Is the CCSD density matrix that of any state? Ethynylsilylene (HSiCCH) with Si–C1 at 3.1 Å, (8e, 8o)

The model geometry is planar Cs, with these bond lengths in Å: Si–C1 1.84; C1–C2 1.22; Si–H1 1.50; C2–H2 1.07. Angles: Si–C1–C2 180°, C1–C2–H2 180°, H1–Si–C1 97°. From there Si–C1 is set to 3.1 Å, the pieces moving rigidly. H is the Coulomb Hamiltonian of 8 electrons in the 8 natural orbitals of a ¹A′ CASSCF/cc-pVDZ solution, with 10 inner orbitals (9 a′, 1 a″) kept full. This finite model is defined by its integrals in double precision, and its lower bounds say nothing about the continuum.

Orbitals (Cs labels; main atomic weights):
1 (a′): in-plane π(Si–C1, C1–C2); Si 3s 52%, Si 3p 17%, C1 2p 15%
2 (a″): π(C1–C2); C2 2p 52%, C1 2p 48%
3 (a′): mixed; C2 2p 38%, C1 2p 35%
4 (a′): σ(Si–C1); C1 2p 35%, Si 3p 33%, C1 2s 28%
5 (a′): σ*(Si–C1); Si 3p 62%, C1 2p 17%
6 (a″): Si 3pπ
7 (a′): in-plane π*(C1–C2); C1 2p 52%, C2 2p 48%
8 (a″): π*(C1–C2); C1 2p 48%, C2 2p 42%

The determinant Φ with occupations |22220000⟩ lies at −365.5706 hartree. E is H's lowest singlet eigenvalue, in millihartree (mEh) from there, and −E will be called the correlation energy. Which positivity conditions do the CCSD moments break, and does that take the CCSD energy below E?

Energy bounds are rounded outwards (lower ones down, upper ones up), and the Hartree–Fock, MP2, CCSD and CCSD(T) energies towards E. The bounds' gaps, and the percentages that follow, come from the printed numbers.

⟨H⟩ is linear in the one- and two-electron density matrices (the moments), so its minimum under conditions that every state obeys is a lower bound, here certified in interval arithmetic. The minimizing moments are called the optimum. With annihilators a, occupations n = a†a and their total N, ⟨B†B⟩ ≥ 0 for any linear combination B of monomials aa (D), a†a† (Q) or a†a (G). For aaa (T1) or a†aa (T2), the three-electron terms cancel in ⟨B†B + BB†⟩ ≥ 0. The moments are spin-invariant, and obey the sum rules ⟨X(N − 8)⟩ = ⟨XS_z⟩ = 0 for X = 1 or a†a.

Full CI (900 ¹A′ functions) gives a state Ψ with the leading weights |22220000⟩ 0.827, |22202000⟩ 0.056, |20220002⟩ 0.012, |21120011⟩ 0.012, |02220200⟩ 0.010, |21211001⟩ 0.0086. Ψ proves E ≤ −143.106 and is numerically exact, so a lower bound's gap to that is its own slack. MP2, CCSD (iterated from the CISD amplitudes) and CCSD(T) are floating-point values for the same H, on the restricted Hartree–Fock solution that Φ relaxes to. Its HOMO–LUMO gap is 0.38 hartree. In mEh from Φ, it lies at −2.915, MP2 at −106.486, CCSD at −141.039 and CCSD(T) at −142.315.

The CCSD moments are symmetrized matrix elements between its left (Λ) and right states. They obey the sum rules and give its energy, but since the two states differ, squares need not be positive. Like the optima, they are uncertified. In this selection, n with no arrow counts both spins, and S is an orbital's spin.
rounded mean of | Ψ | CCSD | DQG+T1+T2 | DQG
n₁ | 1.930 | 1.931 | 1.929 | 1.913
n₂ | 1.929 | 1.932 | 1.926 | 1.898
n₃ | 1.928 | 1.931 | 1.926 | 1.902
n₄ | 1.840 | 1.843 | 1.839 | 1.824
n₅ | 0.155 | 0.153 | 0.156 | 0.193
n₆ | 0.074 | 0.072 | 0.075 | 0.099
n₇ | 0.072 | 0.069 | 0.075 | 0.085
n₈ | 0.072 | 0.069 | 0.074 | 0.087
a†₅↑a†₅↓a₄↓a₄↑ | −0.238 | −0.238 | −0.238 | −0.242
a†₈↑a†₈↓a₂↓a₂↑ | −0.119 | −0.118 | −0.120 | −0.126
a†₆↑a†₆↓a₁↓a₁↑ | −0.108 | −0.109 | −0.108 | −0.109
S₁·S₃ | −0.014 | −0.014 | −0.014 | −0.020
S₂·S₈ | −0.012 | −0.011 | −0.012 | −0.013

An eigenvalue is the least value of a condition's mean square over B with coefficients of norm 1. For the CCSD moments:
condition | eigenvalue | its operator B
D | −0.00077 | 0.71 a₅↓a₅↑ − 0.42 a₆↓a₆↑ − 0.38 a₈↓a₈↑ − 0.38 a₇↓a₇↑ + 0.16 a₄↓a₄↑ + …
Q | −0.00076 | 0.58 a†₄↑a†₄↓ − 0.49 a†₂↑a†₂↓ − 0.41 a†₃↑a†₃↓ − 0.25 a†₁↑a†₁↓ + 0.20 a†₁↑a†₄↓ + …
G | −0.00082 | 0.56 a†₄↑a₅↓ − 0.54 a†₂↑a₈↓ − 0.48 a†₃↑a₇↓ − 0.30 a†₁↑a₇↓ − 0.17 a†₂↑a₆↓ + …
T1 | −0.00005 | 0.54 a₆↑a₄↓a₁↑ − 0.43 a₆↑a₄↑a₁↓ − 0.42 a₆↑a₄↓a₄↑ − 0.33 a₆↑a₄↓a₃↑ + 0.27 a₆↑a₄↑a₃↓ + …
T2 | −0.0023 | 0.46 n₅↓a₄↑ + 0.44 n₅↑a₄↑ − 0.31 a†₄↓a₅↓a₅↑ − 0.23 n₄↓a₄↑ − 0.19 n₆↓a₁↑ + …

CCSD violates D, for example on orbitals 2 [π(C1–C2)], 4 [σ(Si–C1)], 5 [σ*(Si–C1)] and 8 [π*(C1–C2)]. Take B₁ = a₄↓a₂↑, B₂ = a₄↑a₂↓ and B₃ = a₈↓a₅↑.
rounded mean of | Ψ | CCSD
B₁†B₁ = n₂↑n₄↓ | 0.89238 | 0.89258
B₂†B₂ = n₂↓n₄↑ | 0.89238 | 0.89258
B₃†B₃ = n₅↑n₈↓ | 0.00774 | 0.00495
B₁†B₂ = a†₂↑a†₄↓a₄↑a₂↓ | −0.00483 | −0.00516
B₁†B₃ = a†₂↑a†₄↓a₈↓a₅↑ | −0.04651 | −0.04823
B₂†B₃ = a†₂↓a†₄↑a₈↓a₅↑ | 0.04984 | 0.04746
For B = B₁ − B₂ + 17B₃, the last column gives ⟨B†B⟩ = 0.89258 + 0.89258 + 289×0.00495 + 2×0.00516 − 34×0.04823 − 34×0.04746 = −0.02743, against 0.75538 in Ψ.

CCSD violates Q, for example on orbitals 1 [in-plane π(Si–C1, C1–C2)], 3 [mixed] and 7 [in-plane π*(C1–C2)]. Take B₁ = a†₇↑a†₇↓, B₂ = a†₃↑a†₃↓ and B₃ = a†₁↑a†₃↓.
rounded mean of | Ψ | CCSD
B₁†B₁ = (1−n₇↑)(1−n₇↓) = 1 − n₇↑ − n₇↓ + n₇↑n₇↓ | 0.94808 | 0.94958
B₂†B₂ = (1−n₃↑)(1−n₃↓) = 1 − n₃↑ − n₃↓ + n₃↑n₃↓ | 0.01361 | 0.01226
B₃†B₃ = (1−n₁↑)(1−n₃↓) = 1 − n₁↑ − n₃↓ + n₁↑n₃↓ | 0.01070 | 0.00964
B₁†B₂ = a₇↓a₇↑a†₃↑a†₃↓ = a†₃↑a†₃↓a₇↓a₇↑ | −0.09743 | −0.09616
B₁†B₃ = a₇↓a₇↑a†₁↑a†₃↓ = a†₁↑a†₃↓a₇↓a₇↑ | −0.05938 | −0.05853
B₂†B₃ = −(1 − n₃↓)a†₁↑a₃↑ | 0.00223 | 0.00194
For B = B₁ + 7B₂ + 5B₃, the last column gives ⟨B†B⟩ = 0.94958 + 49×0.01226 + 25×0.00964 − 14×0.09616 − 10×0.05853 + 70×0.00194 = −0.00442, against 0.08075 in Ψ.

CCSD violates G, for example on orbitals 2 [π(C1–C2)], 4 [σ(Si–C1)], 5 [σ*(Si–C1)], 6 [Si 3pπ] and 8 [π*(C1–C2)]. Take B₁ = a†₈↑a₄↓, B₂ = a†₆↑a₄↓ and B₃ = a†₂↑a₅↓.
rounded mean of | Ψ | CCSD
B₁†B₁ = n₄↓(1−n₈↑) = n₄↓ − n₄↓n₈↑ | 0.89053 | 0.89020
B₂†B₂ = n₄↓(1−n₆↑) = n₄↓ − n₄↓n₆↑ | 0.88983 | 0.88886
B₃†B₃ = (1−n₂↑)n₅↓ = n₅↓ − n₂↑n₅↓ | 0.00557 | 0.00252
B₁†B₂ = −n₄↓a†₆↑a₈↑ | −0.00073 | −0.00034
B₁†B₃ = a†₄↓a₈↑a†₂↑a₅↓ = a†₂↑a†₄↓a₈↑a₅↓ | 0.04984 | 0.04746
B₂†B₃ = a†₄↓a₆↑a†₂↑a₅↓ = a†₂↑a†₄↓a₆↑a₅↓ | 0.00773 | 0.01047
For B = 3B₁ + B₂ − 54B₃, the last column gives ⟨B†B⟩ = 9×0.89020 + 0.88886 + 2916×0.00252 − 6×0.00034 − 324×0.04746 − 108×0.01047 = −0.26086, against 8.15934 in Ψ.

The lower bounds L are:
conditions | L | gap over −E | seconds
DQ | −1605.970 | 1022% | 0.1
DQG | −161.421 | 13% | 0.2
DQG+T1 | −148.522 | 3.8% | 0.5
DQG+T1+T2 | −144.293 | 0.83% | 4.2
Each comes with an identity ⟨H⟩ − L = a sum of squares, which holds for any moments that obey the sum rules. Split by condition, the certificates found give, in mEh:
certificate | moments | D | Q | G | T1 | T2 | rounding | ⟨H⟩ − L
DQ | Ψ | 1025.461 | 437.401 | – | – | – | 0.002 | 1462.864
DQ | CCSD | 1026.840 | 438.091 | – | – | – | 0.000 | 1464.931
DQG | Ψ | 2.510 | 2.832 | 12.972 | – | – | 0.001 | 18.315
DQG | CCSD | 2.505 | 2.980 | 14.898 | – | – | −0.001 | 20.382
DQG+T1 | Ψ | 0.658 | 0.485 | 2.873 | 1.399 | – | 0.001 | 5.416
DQG+T1 | CCSD | 0.128 | 0.464 | 5.214 | 1.677 | – | 0.000 | 7.483
DQG+T1+T2 | Ψ | 0.021 | 0.067 | 0.505 | 0.003 | 0.589 | 0.002 | 1.187
DQG+T1+T2 | CCSD | 0.063 | 0.124 | 2.007 | 0.003 | 1.057 | 0.000 | 3.254

CCSD is at least 2.067 mEh above E (about 1.4% of −E), although no state has its moments. CCSD(T) is at least 0.791 mEh above E (about 0.55% of −E). MP2 is at least 36.620 mEh above E (about 26% of −E).